A particle in a polyiamond of 44 triangles

·· ·· ·· ·· ·· ▲A ·· ·· ·· ·· ·· ··
·· ·· ·· ▼B ▲C ▼D ▲E ▼F ▲G ·· ·· ··
·· ·· ▼H ▲I ▼J ▲K ▼L ▲M ▼N ▲O ▼P ··
·· ▼Q ▲R ▼S ▲T ▼U ▲V ▼W ▲X ▼Y ▲Z ▼a
▼b ▲c ▼d ▲e ▼f ▲g ▼h ▲i ▼j ▲k ▼l ··
·· ·· ·· ▼m ▲n ▼o ▲p ▼q ·· ▼r ·· ··

These equilateral triangles of side 1 are joined along their common edges. Bound the lowest eigenvalue λ₁ of the continuum −∇² with hard walls. How fast do the bounds converge?

Bounds are rounded outwards (lower ones down, upper ones up), and the tabulated levels μ are rounded down. Gaps and errors come from the printed numbers.

The area is 11√3, so Faber–Krahn gives λ₁ ≥ 0.9535. Along the three lattice directions, chord lengths ℓ are at most (6, 5, 5) in U, V, W and h; (5, 5, 5) in J, K, L and M; (6, 5, 4) in S, T, X, f, g, i and j. Each chord costs at least π²/ℓ², |∇ψ|² is 2/3 of the three squared derivatives' sum, and no triangle, listed or not, has a smaller Σ1/ℓ² than the first, so λ₁ ≥ (2π²/3)(1/36 + 1/25 + 1/25) ≥ 0.7091.

Crouzeix–Raviart functions are linear on each triangle and match only at edge midpoints. Their lowest level μ obeys μu = 16u − 4s, where s sums u over the other edges of an edge's two triangles. By Collatz–Wielandt, the largest s/u for any positive u on the 54 inner edges bounds μ from below:

edge | u | s | s/u ≤
AD | 21 | 37 + 41 = 78 | 3.715
BC | 24 | 37 + 52 = 89 | 3.709
CD | 37 | 21 + 24 + 52 + 41 = 138 | 3.730
CJ | 52 | 24 + 37 + 58 + 76 = 195 | 3.750
DE | 41 | 21 + 37 + 33 + 63 = 154 | 3.757
EF | 33 | 41 + 63 + 19 = 123 | 3.728
EL | 63 | 41 + 33 + 83 + 80 = 237 | 3.762
FG | 19 | 33 + 35 = 68 | 3.579
GN | 35 | 19 + 66 + 46 = 131 | 3.743
HI | 31 | 58 + 58 = 116 | 3.742
IJ | 58 | 52 + 31 + 58 + 76 = 217 | 3.742
IS | 58 | 31 + 58 + 52 + 75 = 216 | 3.725
JK | 76 | 52 + 58 + 83 + 93 = 286 | 3.764
KL | 83 | 63 + 76 + 93 + 80 = 312 | 3.760
KU | 93 | 76 + 83 + 92 + 99 = 350 | 3.764
LM | 80 | 63 + 83 + 66 + 87 = 299 | 3.738
MN | 66 | 35 + 80 + 87 + 46 = 248 | 3.758
MW | 87 | 80 + 66 + 96 + 84 = 326 | 3.748
NO | 46 | 35 + 66 + 25 + 46 = 172 | 3.740
OP | 25 | 46 + 46 = 92 | 3.680
OY | 46 | 46 + 25 + 63 + 39 = 173 | 3.761
QR | 24 | 52 + 37 = 89 | 3.709
RS | 52 | 58 + 24 + 37 + 75 = 194 | 3.731
Rd | 37 | 24 + 52 + 23 + 40 = 139 | 3.757
ST | 75 | 58 + 52 + 92 + 79 = 281 | 3.747
TU | 92 | 93 + 75 + 79 + 99 = 346 | 3.761
Tf | 79 | 75 + 92 + 59 + 71 = 297 | 3.760
UV | 99 | 93 + 92 + 96 + 91 = 372 | 3.758
VW | 96 | 87 + 99 + 91 + 84 = 361 | 3.761
Vh | 91 | 99 + 96 + 76 + 71 = 342 | 3.759
WX | 84 | 87 + 96 + 63 + 67 = 313 | 3.727
XY | 63 | 46 + 84 + 67 + 39 = 236 | 3.747
Xj | 67 | 84 + 63 + 60 + 45 = 252 | 3.762
YZ | 39 | 46 + 63 + 16 + 21 = 146 | 3.744
Za | 16 | 39 + 21 = 60 | 3.750
Zl | 21 | 39 + 16 + 23 = 78 | 3.715
bc | 7 | 23 | 3.286
cd | 23 | 37 + 7 + 40 = 84 | 3.653
de | 40 | 37 + 23 + 59 + 31 = 150 | 3.750
ef | 59 | 79 + 40 + 31 + 71 = 221 | 3.746
em | 31 | 40 + 59 + 15 = 114 | 3.678
fg | 71 | 79 + 59 + 76 + 53 = 267 | 3.761
gh | 76 | 91 + 71 + 53 + 71 = 286 | 3.764
go | 53 | 71 + 76 + 25 + 26 = 198 | 3.736
hi | 71 | 91 + 76 + 60 + 40 = 267 | 3.761
ij | 60 | 67 + 71 + 40 + 45 = 223 | 3.717
iq | 40 | 71 + 60 + 18 = 149 | 3.725
jk | 45 | 67 + 60 + 23 + 19 = 169 | 3.756
kl | 23 | 21 + 45 + 19 = 85 | 3.696
kr | 19 | 45 + 23 = 68 | 3.579
mn | 15 | 31 + 25 = 56 | 3.734
no | 25 | 53 + 15 + 26 = 94 | 3.760
op | 26 | 53 + 25 + 18 = 96 | 3.693
pq | 18 | 40 + 26 = 66 | 3.667

So μ ≥ 16 − 4×350/93 = 88/93, from KU. Liu's bound 1/λ₁ ≤ 1/μ + (0.1893h)² allows for what such functions miss on triangles of side h. With h = 1 it gives λ₁ ≥ 0.9152. From above, take a continuous piecewise linear ψ with these values on the lattice with h = 1/2, where dots lie on the wall:

                         ·
                       ·   ·
             ·   ·   ·   2   ·   ·   ·
               ·   2   5   6   6   4   ·
         ·   ·   ·   7  11  12  10   6   ·   ·   ·
           ·   3   8  13  16  15  12   7   3   ·
     ·   ·   ·   8  14  18  19  17  13   7   ·   ·   ·
       ·   2   7  13  18  20  19  16  11   5   2   ·
 ·   ·   ·   5  10  15  18  19  16  12   7   3   ·
   ·   0   2   6  11  14  15  14  10   6   3   ·
     ·   ·   ·   5   9  11  10   7   ·   2   ·
               ·   4   5   5   4   ·   ·   ·
                 ·   ·   ·   ·   ·       ·

With Σψ² = 7539 and Σψψ′ = 20907 over neighbouring pairs, λ₁ ≤ 32(22617 − 20907)/(22617 + 20907) ≤ 1.258. On finer meshes, the same two methods give:

h | edges | μ | lower | upper | gap/upper | time
1/2 | 240 | 1.1024 | 1.0916 | 1.2482 | 13% | 30 ms
1/4 | 1008 | 1.14099 | 1.13808 | 1.19737 | 5.0% | 40 ms
1/8 | 4128 | 1.156469 | 1.15572 | 1.17907 | 2.0% | 0.1 s
1/16 | 16704 | 1.162787 | 1.162597 | 1.172064 | 0.81% | 1.8 s (also bounding λ₂ to λ₅)

Given λ₂ ≥ 2.7 from the last mesh, Lehmann–Goerisch with 4017 quartic functions narrows this to 1.167294 ≤ λ₁ ≤ 1.167333.

Against λ₁ ≈ 1.167314, halving h divides the lower bound's error by 2.59, 2.52 and 2.46 in turn, and the upper bound's by 2.69, 2.56 and 2.47. The widest corners are 300°, where ψ grows as r^(3/5), so the factor should tend to 2^(6/5) = 2.30 rather than 4.